The saturation field of the Hubbard model on the triangular necklace

Spin-½ electrons move on an infinite one-dimensional lattice with sites A, B and C in each cell. Each cell's bonds, with the far end's cell offset in brackets, are of three types:
  α (in triangles): A–B, A–C, with t = 1
  β (in triangles): B–C, with t = 1
  γ (backbone): A–A(1), with t = 0.5
Coordination numbers are 4 for A, and 2 for B and C.

  H = −Σ_bonds t T_ij + Σ_sites U d_i,

with T_ij = Σ_σ (c†_iσ c_jσ + h.c.), n_i = n_i↑ + n_i↓ and d_i = n_i↑ n_i↓. Here U = 4. There is n = 1 electron per site. A field adds −ω times the total Sᶻ. What is the least ω = ω_c at which the state with all spins up is a ground state?

Bounds are rounded outwards (lower ones down, upper ones up), and Lanczos's values of Δ up; a tiny safety margin can shift even round values. Percentages come from the printed bounds.

A lower bound on ω_c. The polarized state cannot hop, and is an eigenstate of H with energy 0 per site. If one flipped spin changes H by Δ, a dilute gas of them wins for ω < −Δ. Apply 3 S⁻_A − S⁻_B − S⁻_C, summed over the cells R with phase exp(ikR) at k = π. Lanczos's recursion from this state has the diagonal elements 0, 4, 9020/2259, ≈4.0231, ≈4.0506 and squared couplings 82/11, 2259/451, ≈3.9248, ≈5.0805. Numbers marked ≈ are rounded from exact fractions, which the later steps use. Two vectors give Δ = 2 − √(4 + 82/11) ≤ −1.3844, and further ones −1.5889, −1.6200 and −1.6268.
A larger basis has every configuration, up to translation, that H reaches in a few steps from a flip within one site. With 147 of them, the lowest Δ is about −1.300 at k = 0, −1.320 at π/6, −1.379 at π/3, −1.460 at π/2, −1.544 at 2π/3, −1.605 at 5π/6 and −1.628 at π. At k = π the proved bounds are:
steps | configurations | ω_c is at least
1 | 11 | 1.4811
2 | 21 | 1.5992
3 | 39 | 1.6260
4 | 57 | 1.6279
6 | 93 | 1.6281
Going on to 201 configurations adds nothing at this precision.
The flip can also fall apart. A hole at k = π changes H by at most −1.7320, and a distant down electron at k = 0 by at most 1.5858, so ω_c ≥ 0.1462, which is no better.

An upper bound. Spread the terms of one cell of H − ωSᶻ − μ Σ n_i over equivalent places in a cluster operator h, or in several (I, II, …). The whole is then a positive sum of symmetric copies of these, so if all spins up is lowest in each, it is an exact ground state. The table has the least ω for which this was proved, with each type of term's total shared equally and with the shares optimized. In equal sharing, each of several clusters counts once for every symmetric copy that it has per cell. The equivalent sites are B ~ C. Sites are named by position, so B1 is site B of cell 1.
row | sites | bonds | equal weights | optimized | excess over 1.6281 | seconds
(a) | B0 C0; A0 B0; A0 A1 | 1β; 1α; 1γ | 4.001 | 3.164 | 94% | 0.1
(b) | A0 B0 C0; A0 B0 A1 | 2α 1β; 1α 1γ | 4.969 | 2.145 | 32% | 0.2
(c) | A0 B0 C0 A1 | 2α 1β 1γ | 2.595 | 1.969 | 21% | 0.1
(d) | A0 B0 C0 A1 B1 | 3α 1β 1γ | 2.144 | 1.952 | 20% | 0.3
(e) | A0 A1 B1 C1 A2 | 2α 1β 2γ | 3.424 | 1.772 | 8.8% | 0.3
(f) | A0 B0 C0 A1 B1 C1 | 4α 2β 1γ | 1.914 | 1.914 | 18% | 0.5
(g) | A0 B0 C0 A1 B1 C1 A2 | 4α 2β 2γ | 2.297 | 1.732 | 6.4% | 4

Row (a), with sites numbered from 1 as listed, has bonds β 12 in I, α 12 in II and γ 12 in III. At ω = 3.17 and μ = 2.148, take
  h on I = −T_12 + 1.893(d_1 + d_2)/2 − 1.404(n_1 + n_2)/2 − 3.17(Sᶻ_1 + Sᶻ_2)/2.
  h on II = −2 T_12 + 1.262 d_1 + 6.107 d_2 − 0.47 n_1 − 2.892 n_2 − 2.112 Sᶻ_1 − 3.17 Sᶻ_2.
  h on III = −0.5 T_12 + 2.738(d_1 + d_2)/2 − 1.678(n_1 + n_2)/2 − 1.058(Sᶻ_1 + Sᶻ_2)/2.
All spins up has −2.989, −6.003 and −2.207. With Sᶻ lower by ½, 1, 3/2, … the lowest levels exceed that by about 0.04, 0.003, 1.62, 3.17 on I; 0.52, 0.004, 3.43, 5.28 on II; 0.29, 0.002, 0.82, 1.06 on III. So ω_c ≤ 3.17. The table's 3.164 has a separate certificate, not shown, with less rounded coefficients.

Row (b) has bonds α 12 13, β 23 in I and α 12, γ 13 in II. At ω = 2.15 and μ = 1.158, take
  h on I = −1.418(T_12 + T_13)/2 − T_23 − 0.07 d_1 + 6.821(d_2 + d_3)/2 + 0.048 n_1 − 2.012(n_2 + n_3)/2 − 0.947 Sᶻ_1 − 3.296(Sᶻ_2 + Sᶻ_3)/2.
  h on II = −0.582 T_12 − 0.5 T_13 + 3.339 d_1 + 0.731 d_3 + 1.179 d_2 − 1.209 n_1 + 0.003 n_3 − 0.304 n_2 − 0.768 Sᶻ_1 − 0.435 Sᶻ_3 − 1.004 Sᶻ_2.
All spins up has −4.0855 and −2.6135. The levels exceed that by about 0.0003, 0.0007, 0.002, 1.15, 3.15, 4.24 on I; 0.001, 0.003, 0.30, 0.68, 1.59, 2.21 on II. So ω_c ≤ 2.15. The table's 2.145 has a separate certificate.

Row (c) has bonds α 12 13, β 23, γ 14. At ω = 1.97 and μ = 1.519, take
  h = −2(T_12 + T_13)/2 − T_23 − 0.5 T_14 + 4.01 d_1 − 0.01 d_4 + 8(d_2 + d_3)/2 − 1.613 n_1 + 0.094 n_4 − 3.038(n_2 + n_3)/2 − 1.503 Sᶻ_1 − 0.467 Sᶻ_4 − 3.94(Sᶻ_2 + Sᶻ_3)/2.
All spins up has −7.512. The levels exceed that by about 0.0001, 0.0009, 0.39, 0.77, 1.43, 2.67, 5.21, 5.91. So ω_c ≤ 1.97. The table's 1.969 has a separate certificate.

Row (e) has bonds α 23 24, β 34, γ 12 25. At ω = 1.78 and μ = 1.421, take
  h = −2(T_23 + T_24)/2 − T_34 − 0.5(T_12 + T_25)/2 + 0.457(d_1 + d_5)/2 + 3.543 d_2 + 8(d_3 + d_4)/2 − 0.001(n_1 + n_5)/2 − 1.42 n_2 − 2.842(n_3 + n_4)/2 − 0.329(Sᶻ_1 + Sᶻ_5)/2 − 1.451 Sᶻ_2 − 3.56(Sᶻ_3 + Sᶻ_4)/2.
All spins up has −6.933. The levels exceed that by about 0.002, 0.003, 0.04, 0.15, 0.42, 0.56, 1.03, 2.26, 4.80, 5.34. So ω_c ≤ 1.78. The table's 1.772 has a separate certificate.

Row (g) is best, and equal weights reach only 1.914. Result: 1.6281 ≤ ω_c ≤ 1.732. So no larger complex can lie more than 0.1039 per flip below the best of the trial states. The upper bound comes from row (g), by a separate certificate that is not shown.